Testing a trial state with one node for a quartic potential in two dimensions

(a) A particle in two dimensions has H = −∇² + V with V = r⁴ (ħ²/2m = 1). E₀ < E₁ < … are its levels among radial states. Here ∇²ψ = ψ″ + ψ′/r, with weight r. The state ψ = (r² − 1/4)φ with φ = e^(−r²) has as many nodes as the eigenfunction of E₁, and mean energy C. Prove or refute the claim E₁ ≤ C.
(b) E₀ < E₁ < … are its levels with angular momentum ℓ = 1. Writing ψ = re^(iθ)f(r) makes f a radial function in 4 dimensions, with ∇²f = f″ + 3f′/r and weight r³. The state f = (r² − 1/2)φ with φ = e^(−r²) has as many nodes as the eigenfunction of E₁, and mean energy C. The rest is as in (a).

Bounds are rounded outwards (lower ones down, upper ones up). Gaps and percentages come from the rounded numbers as printed.

(a) The variational principle covers the trial state only if it is orthogonal to the exact lowest state. Here ψ′/φ = 5r/2 − 2r³. Averaging over the normalized φ², ⟨rⁿ⁺²⟩/⟨rⁿ⟩ = (n + 2)/4, so ⟨r²⟩ = 1/2, ⟨r⁴⟩ = 1/2, ⟨r⁶⟩ = 3/4 and ⟨r⁸⟩ = 3/2. Then
  norm = ⟨r⁴ − r²/2 + 1/16⟩ = 1/2 − 1/4 + 1/16 = 5/16
  kinetic = ⟨4r⁶ − 10r⁴ + 25r²/4⟩ = 3 − 5 + 25/8 = 9/8
  potential = ⟨r⁸ − r⁶/2 + r⁴/16⟩ = 3/2 − 3/8 + 1/32 = 37/32
so C = (9/8 + 37/32)/(5/16) = 73/10 = 7.3.

The harmonic potential V₀ = 4r² has levels eₙ = 2(4n + 2). Since
  V − V₀ + 4 = r⁴ − 4r² + 4 = (r² − 2)² ≥ 0
min–max gives E₁ ≥ 12 − 4 = 8. That exceeds C, so the claim is false.

A second Ritz value is always an upper bound. Take φ = e^(−r²) and the orthogonal χ = (r² − 1/2)φ. Matrix elements are taken as (g, Hh) = ∫(g′h′ + Vgh). Averaging over the normalized φ², ⟨rⁿ⁺²⟩/⟨rⁿ⟩ = (n + 2)/4, so ⟨r²⟩ = 1/2, ⟨r⁴⟩ = 1/2, ⟨r⁶⟩ = 3/4 and ⟨r⁸⟩ = 3/2. Then
  (φ, Hφ) = ⟨r⁴ + 4r²⟩ = 1/2 + 2 = 5/2
  (φ, Hχ) = ⟨r⁶ + 7r⁴/2 − 6r²⟩ = 3/4 + 7/4 − 3 = −1/2
  (χ, Hχ) = ⟨r⁸ + 3r⁶ − 47r⁴/4 + 9r²⟩ = 3/2 + 9/4 − 47/8 + 9/2 = 19/8
  ‖χ‖² = ⟨r⁴ − r² + 1/4⟩ = 1/2 − 1/2 + 1/4 = 1/4
The Ritz values solve (E − 5/2)(E − 19/2) = 1, so E₀ ≤ 6 − √((7/2)² + 1) = 6 − √53/2 < 2.36 and E₁ ≤ 6 + √((7/2)² + 1) = 6 + √53/2 < 9.65.

So 8.00 ≤ E₁ ≤ 9.65, a gap of 23% of the spacing E₁ − E₀ (7.18). Numerically (uncertified) E₁ ≈ 9.530. On the same scale the lower bound misses it by 21%, and the upper by 1.7%.

(b) Here f′/φ = 3r − 2r³. Averaging over the normalized φ², ⟨rⁿ⁺²⟩/⟨rⁿ⟩ = (n + 4)/4, so ⟨r²⟩ = 1, ⟨r⁴⟩ = 3/2, ⟨r⁶⟩ = 3 and ⟨r⁸⟩ = 15/2. Then
  norm = ⟨r⁴ − r² + 1/4⟩ = 3/2 − 1 + 1/4 = 3/4
  kinetic = ⟨4r⁶ − 12r⁴ + 9r²⟩ = 12 − 18 + 9 = 3
  potential = ⟨r⁸ − r⁶ + r⁴/4⟩ = 15/2 − 3 + 3/8 = 39/8
so C = (3 + 39/8)/(3/4) = 21/2 = 10.5.

The harmonic potential V₀ = 4r² has levels eₙ = 2(4n + 4). Since
  V − V₀ + 4 = r⁴ − 4r² + 4 = (r² − 2)² ≥ 0
min–max gives E₁ ≥ 16 − 4 = 12. That exceeds C, so the claim is false.

Take φ = r^(1/3) e^(−7r²/6) and the orthogonal χ = (r² − 1)φ. Averaging over the normalized φ², ⟨rⁿ⁺²⟩/⟨rⁿ⟩ = (3n + 14)/14, so ⟨1/r²⟩ = 7/4, ⟨r²⟩ = 1, ⟨r⁴⟩ = 10/7, ⟨r⁶⟩ = 130/49 and ⟨r⁸⟩ = 2080/343. Then
  (φ, Hφ) = ⟨r⁴ + 49r²/9 − 14/9 + 1/(9r²)⟩ = 10/7 + 49/9 − 14/9 + 7/36 = 463/84
  (φ, Hχ) = ⟨r⁶ + 40r⁴/9 − 35r²/3 + 7/3 − 1/(9r²)⟩ = 130/49 + 400/63 − 35/3 + 7/3 − 7/36 = −103/196
  (χ, Hχ) = ⟨r⁸ + 31r⁶/9 − 187r⁴/9 + 70r²/3 − 28/9 + 1/(9r²)⟩ = 2080/343 + 4030/441 − 1870/63 + 70/3 − 28/9 + 7/36 = 8145/1372
  ‖χ‖² = ⟨r⁴ − 2r² + 1⟩ = 10/7 − 2 + 1 = 3/7
The Ritz values solve (E − 463/84)(E − 2715/196) = 10609/16464, so E₀ ≤ 5693/588 − √((613/147)² + 10609/16464) < 5.44 and E₁ ≤ 5693/588 + √((613/147)² + 10609/16464) < 13.93.

So 12.00 ≤ E₁ ≤ 13.93, a gap of 23% of the spacing E₁ − E₀ (8.42). Numerically (uncertified) E₁ ≈ 13.811. On the same scale the lower bound misses it by 22%, and the upper by 1.4%.